Delsarte–Yudin bounds for 91 particles on the sphere S² with the Gaussian core exp(−20r²)

N = 91 classical particles lie on the unit sphere in ℝ³, and r is the chord between two. The energy E sums exp(−20r²) over all 4095 pairs, and E₀ is its minimum.

Bounds are rounded outwards (lower ones down, upper ones up). Gaps come from the printed bounds, and shares of the gap are rounded so that they add up.

With t = x·y = 1 − r²/2, a pair has f(t) = exp(40t − 40). The zonal polynomials of S² are P₁ = t, P₂ = (3t² − 1)/2, P₃ = (5t³ − 3t)/2, P₄ = (35t⁴ − 30t² + 3)/8, P₅ = (63t⁵ − 70t³ + 15t)/8, P₆ = (231t⁶ − 315t⁴ + 105t² − 5)/16, … By the addition theorem, each structure factor S_k = 1 + (2/91) Σ_pairs P_k(t) is a sum of squares. For h = Σ c_k P_k,
E = 4140.5 c₀ − 45.5 h(1) + Σ_pairs (f − h) + 45.5 Σ_(k≥1) c_k S_k,
so E₀ ≥ 4140.5 c₀ − 45.5 h(1) if h ≤ f and c₁, c₂, … ≥ 0.

Where should h touch f? The uniform moments are ⟨t^j⟩ = 0, 1/3, 0, 1/5, 0, 1/7, 0, 1/9, 0, … If S₁ to S_m vanished, a particle's 90 partners would have Σ t^j = 91⟨t^j⟩ − 1 = −1, 88/3, −1, 86/5, −1, 12, −1, 82/9, −1, … up to j = m. Rule m, the Gauss or Radau quadrature for these sums, puts w partners at each root t of a polynomial. As f's derivatives are nonnegative, its Hermite interpolant there is an h ≤ f. Each has c_k ≥ 0, and proves E₀ ≥ 45.5 Σ w f. The last column is the rule's own 1 + Σ w P_(m+1)(t), which no real configuration can make negative. The table skips some m, and its entries are calculated from the unrounded t and w.
m | polynomial | t (w) | f(t) | lower bound | S_(m+1)
1 | 90t + 1 | −0.011 (90) | 2.7×10⁻¹⁸ | 1×10⁻¹⁴ | −44
2 | (t + 1)(267t − 85) | −1 (22.49), 0.318 (67.51) | 1.8×10⁻³⁵, 1.441×10⁻¹² | 4×10⁻⁹ | −48
3 | 261t² + 6t − 85 | −0.582 (44.97), 0.559 (45.03) | 3.3×10⁻²⁸, 2.209×10⁻⁸ | 4×10⁻⁵ | −33
4 | (t + 1)(425t² − 158t − 85) | −1 (9.99), −0.298 (46.08), 0.670 (33.93) | 1.8×10⁻³⁵, 2.8×10⁻²³, 1.865×10⁻⁶ | 0.002 | −36
5 | 410t³ + 15t² − 240t − 3 | −0.777 (24.96), −0.012 (39.95), 0.753 (25.09) | 1.3×10⁻³¹, 2.6×10⁻¹⁸, 5.188×10⁻⁵ | 0.05 | −27
7 | 2625t⁴ + 140t³ − 2190t² − 60t + 213 | −0.863 (15.61), −0.349 (29.26), 0.322 (29.28), 0.837 (15.85) | 4.3×10⁻³³, 3.7×10⁻²⁴, 1.637×10⁻¹², 0.001496 | 1.0 | −23
12 | (t + 1)(3003t⁶ − 990t⁵ − 3465t⁴ + 900t³ + 945t² − 150t − 35) | −1 (1.81), −0.857 (10.63), −0.549 (16.94), −0.138 (19.89), 0.296 (18.94), 0.668 (14.34), 0.909 (7.45) | 1.8×10⁻³⁵, 5.4×10⁻³³, 1.2×10⁻²⁷, 1.7×10⁻²⁰, 5.967×10⁻¹³, 1.700×10⁻⁶, 0.02673 | 9.06 | −16
16 | degree 9 | −1 (1.02), −0.919 (6.12), …, 0.482 (13.22), 0.741 (10.15), 0.920 (6) | 1.8×10⁻³⁵, 4.7×10⁻³⁴, …, 1.006×10⁻⁹, 3.198×10⁻⁵, 0.04139 | 11.321 | −1.1
17 | degree 9 | −0.986 (1.88), −0.900 (6.08), …, 0.484 (13.14), 0.742 (10.12), 0.920 (6) | 3.2×10⁻³⁵, 9.9×10⁻³⁴, …, 1.072×10⁻⁹, 3.250×10⁻⁵, 0.04145 | 11.328 | 17
At m = 18, the rule has a root outside (−1, 1). Rule 17 has S₁₉ = 6.8, S₂₀ = −10, S₂₁ = 2.0, S₂₂ = −1.8, S₂₃ = 0.93.

Rule 17 violates S₂₀ ≥ 0. Linear programs go further, with h ≤ f proved in interval arithmetic.
degree | k > 17 held at S_k ≈ 0 | nearest shells t (w) with w ≥ 0.01, uncertified | lower bound | next S_k ≤ −0.002 (k ≤ 44) | seconds
20 | 20 | 0.486 (12.99), 0.742 (10.08), 0.92 (5.99) | 11.335 | S₂₁ = −5.4 | 0.1
21 | 19, 20, 21 | 0.489 (12.74), 0.743 (10.03), 0.921 (5.99) | 11.342 | S₂₂ = −7.3 | 0.1
22 | 19, 20, 21, 22 | 0.501 (11.66), 0.744 (9.87), 0.921 (5.97) | 11.361 | S₂₃ = −6.5 | 0.09
23 | 19, 20, 21, 22, 23 | 0.521 (9.47), 0.746 (9.68), 0.921 (5.95) | 11.378 | S₂₄ = −8.4 | 0.09
44 | 19, 20, 21, 22, 23, 24, 25, 26, 27, 28, 29, 33, 34, 38, 39, 40, 42, 43, 44 | 0.698 (5.41), 0.771 (5.49), 0.921 (5.83) | 11.461 | – | 0.3

The best of 1000 numerical descents has, numerically, the point group C2, 46 kinds of site and the Delaunay coordinations 5 (×12), 6 (×79), with t from −0.999 to 0.934. Its verified energy gives 11.461 ≤ E₀ ≤ 11.731. Relative to the upper bound, the gap is 100% at degree 1, 100% at 2, 100% at 3, 100% at 4, 100% at 5, 91% at 7, 23% at 12, 3.5% at 16, 3.4% at 17, 3.4% at 20, 3.3% at 21, 3.2% at 22, 3.0% at 23 and 2.3% at 44.

Of the remaining gap of 0.270, Σ (f − h) supplies 45.8% (all shares are uncertified, and from unrounded values). Here the trial's pairs are assigned to the relaxed optimum's nearest shell in t, for the first 7 of 19:
r | partners, relaxed | partners, trial | share of gap
0.397 | 5.83 | 5.87 | 41.8%
0.677 | 5.49 | 5.74 | 2.7%
0.777 | 5.41 | 5.38 | 0.5%
1.007 | 9.83 | 9.8 | 0.4%
1.129 | 4.79 | 5.21 | under 0.1%
1.280 | 5.31 | 4.24 | under 0.1%
1.320 | 7.06 | 7.8 | under 0.1%
The S_k supply 54.2%, with 27.0% from those that the next table leaves out. Forbidding P_k at degree 44 adds the last column to the relative gap. A 0 means zero within the solvers' tolerance.
k | c_k | relaxed S_k | trial S_k | share of gap | loss
1 | 0.0251 | 0 | 4.5×10⁻⁸ | under 0.1% | 98%
2 | 0.0395 | 0 | 0.00012 | 0.1% | 98%
12 | 0.0150 | 0 | 0.020 | 5.0% | 27%
15 | 0.00211 | 0 | 0.071 | 2.5% | 4.3%
16 | 0.000593 | 0 | 0.44 | 4.5% | 0.58%
17 | 0 | 5.0 | 6.8 | 0% | 0
18 | 0 | 10 | 5.8 | 0% | 0
19 | 0.000282 | 0 | 0.47 | 2.3% | 0.26%
20 | 0.000631 | 0 | 0.76 | 8.2% | 0.61%
21 | 0.000896 | 0 | 0.30 | 4.6% | 0.55%

No slack term can exceed the gap, so a ground state has every r ≥ 0.14 (by interval bounds on the last f − h; the trial's least is 0.365) and S₁ ≤ 0.270/(45.5c₁) ≤ 0.24, or |Σx| ≤ 4.7.